Density-matrix conditions for pentadienal in the Pariser–Parr–Pople model

The molecule is C₅H₆O, with the SMILES C=CC=CC=O. Its six heavy atoms, numbered in that order, have one π orbital each, and the five bonds are 1–2–3–4–5–6. The Hamiltonian is H = −t Σ hᵢⱼ + Σ εᵢnᵢ + U Σ nᵢ↑nᵢ↓ + Σ Vᵢⱼ(nᵢ − 1)(nⱼ − 1), where hᵢⱼ = Σσ (c†ᵢσ cⱼσ + h.c.) hops along a bond. Here t = 2.4 eV and U = 8 eV. The site energy εᵢ is −4 eV on oxygen 6, and 0 elsewhere. The geometry is idealized as flat, with bonds of 1.4 Å and 120° angles; 1–2–3–4, 2–3–4–5 and 3–4–5–6 are trans. The last sum has each pair of atoms once. At r Å apart, Vᵢⱼ is the screened form U/(2√(1 + 0.6117r²)) rounded to 0.01 eV, which at the shortest distances gives 2.70 eV at 1.40 Å, 1.87 eV at 2.42 Å and 1.31 eV at 3.70 Å.

We bound E₀, the lowest energy of this finite lattice model with six π electrons and any spin, by minimizing ⟨H⟩ under conditions that every two-electron density matrix obeys. The dual solutions are verified in interval arithmetic.

Bounds are rounded outwards (lower ones down, upper ones up). Gaps, gains and their percentages come from the printed numbers.

The Hückel levels are −5.436, −3.897, −1.953, 0.413, 2.645 and 4.228 eV, so six free electrons close a shell below a gap of 2.366 eV. The best determinant found, which breaks spin symmetry with |n↑ − n↓| up to 0.60, gives E₀ ≤ −13.6970 eV and a Lanczos vector of spin 0 over 400 determinants gives E₀ ≤ −14.9627 eV, a correlation energy of 1.2657 eV.

Averaged over spin rotations, the one- and two-electron density matrices have 372 distinct entries, which fix ⟨H⟩ and are tied by ⟨Σnᵢ⟩ = 6 and ⟨c†c(Σnᵢ − 6)⟩ = 0. Condition D asks for ⟨A†A⟩ ≥ 0 for every combination A of products cc, which gives blocks of 21 singlet and 15 triplet pairs. Alone, it lets all 15 electron pairs take the ground state of two electrons with the one-body terms divided by 5, after the products of charges are expanded. That energy is at least −4.1685 eV for a singlet and −4.1663 eV for a triplet, so E₀ ≥ 27.77 + 15×(−4.1685) = −34.7575 eV. This puts 3.40 electrons in one orbital.

Q does the same for c†c†, and G for c†c less a constant, with 36 charge and 36 spin operators. T1 and T2 ask for ⟨A†A + AA†⟩ ≥ 0 with A made of ccc or of c†cc, in which three-electron terms cancel; T2 has 216 spin-½ and 90 spin-3/2 operators.

conditions | largest block | seconds | E₀ ≥ | gap/correlation energy
DQ | 21 | 0.2 | −15.818 | 68%
DG | 36 | 0.5 | −15.199 | 19%
DQG | 36 | 0.5 | −15.0871 | 9.8%
DQG + T1 | 70 | 1.0 | −14.9845 | 1.7%
DQG + T2 terms within a bond | 36 | 0.6 | −15.0871 | 9.8%
DQG + T2 terms on any two atoms | 96 | 1 | −15.0083 | 3.6%
DQG + T1 + T2 | 216 | 7.5 | −14.9690 | 0.50%

The optima found violate the missing conditions by these lowest eigenvalues, for A with a unit vector of coefficients over distinct products of spin orbitals.

optimum | Q (singlet, triplet) | G (charge, spin) | T1 (spin ½, 3/2) | T2 (spin ½, 3/2)
D | −2.0, −2.0 | −5.9, −6.8 | −2.0, −2.0 | −6.8, −6.8
DQ | imposed | −0.11, −0.20 | −0.089, −0.032 | −0.26, −0.19
DG | −0.054, −0.0080 | imposed | −0.054, −0.018 | −0.067, −0.029
DQG | imposed | imposed | −0.011, −0.0092 | −0.017, −0.013
DQG + T1 | imposed | imposed | imposed | −0.0024, −0.0019

A most violated T2 operator at the DQG optimum has 7%, 48% and 45% of its weight on one, two and three atoms. Of the 0.1181 eV that T1 and T2 gain together, T1 alone brings 87% and T2 within bonds 0%. Taking one block out of DQG lowers its unrounded bound (in eV) by 0.250 for G's charge block, 0.242 for G's spin block, 0.102 for Q's singlets, 0.077 for D's singlets and 0.003 for D's triplets, and by under 0.001 for Q's triplets. Some of the uncertified optimal moments compare with the trial state's as follows.

moment | DQ | DQG | all five | trial state
⟨n₁⟩ | 0.960 | 0.967 | 0.973 | 0.973
⟨n₂⟩ | 0.989 | 0.988 | 0.992 | 0.992
⟨n₃⟩ | 0.940 | 0.941 | 0.943 | 0.943
⟨n₄⟩ | 0.982 | 0.982 | 0.981 | 0.981
⟨n₅⟩ | 0.808 | 0.783 | 0.769 | 0.768
⟨n₁↑n₁↓⟩ | 0.101 | 0.107 | 0.114 | 0.115
⟨n₂↑n₂↓⟩ | 0.120 | 0.146 | 0.153 | 0.154
⟨n₃↑n₃↓⟩ | 0.092 | 0.123 | 0.133 | 0.133
⟨n₄↑n₄↓⟩ | 0.116 | 0.141 | 0.151 | 0.152
⟨n₅↑n₅↓⟩ | 0.058 | 0.085 | 0.084 | 0.084
⟨h₁₂⟩ | 1.634 | 1.539 | 1.573 | 1.578
⟨h₂₃⟩ | 0.843 | 0.887 | 0.847 | 0.841
⟨h₃₄⟩ | 1.483 | 1.411 | 1.455 | 1.459
⟨h₄₅⟩ | 0.898 | 0.901 | 0.865 | 0.860
⟨h₅₆⟩ | 1.565 | 1.538 | 1.567 | 1.571
⟨S₁·S₂⟩ | −0.566 | −0.445 | −0.450 | −0.452
⟨S₂·S₃⟩ | −0.203 | −0.160 | −0.132 | −0.129
⟨S₃·S₄⟩ | −0.504 | −0.360 | −0.370 | −0.372
⟨S₄·S₅⟩ | −0.202 | −0.140 | −0.115 | −0.112
natural occupation 2 | 1.924 | 1.916 | 1.920 | 1.921
natural occupation 3 | 1.916 | 1.804 | 1.824 | 1.827
natural occupation 4 | 0.084 | 0.200 | 0.184 | 0.181
natural occupation 5 | 0.076 | 0.082 | 0.077 | 0.077

As the electron number N varies, the first three rungs give these lower bounds.

N | best determinant | trial spin | E₀ ≤ | DQ | DG | DQG | last gap/correlation energy
4 | −12.569 | 0 | −13.466 | −13.999 | −13.567 | −13.538 | 8.0%
5 | −14.724 | 1/2 | −15.589 | −16.490 | −15.964 | −15.848 | 30%
6 | −13.6970 | 0 | −14.9627 | −15.818 | −15.199 | −15.0871 | 9.8%
7 | −8.708 | 1/2 | −9.529 | −10.412 | −10.180 | −9.764 | 29%
8 | −0.410 | 0 | −1.340 | −1.908 | −1.912 | −1.410 | 7.5%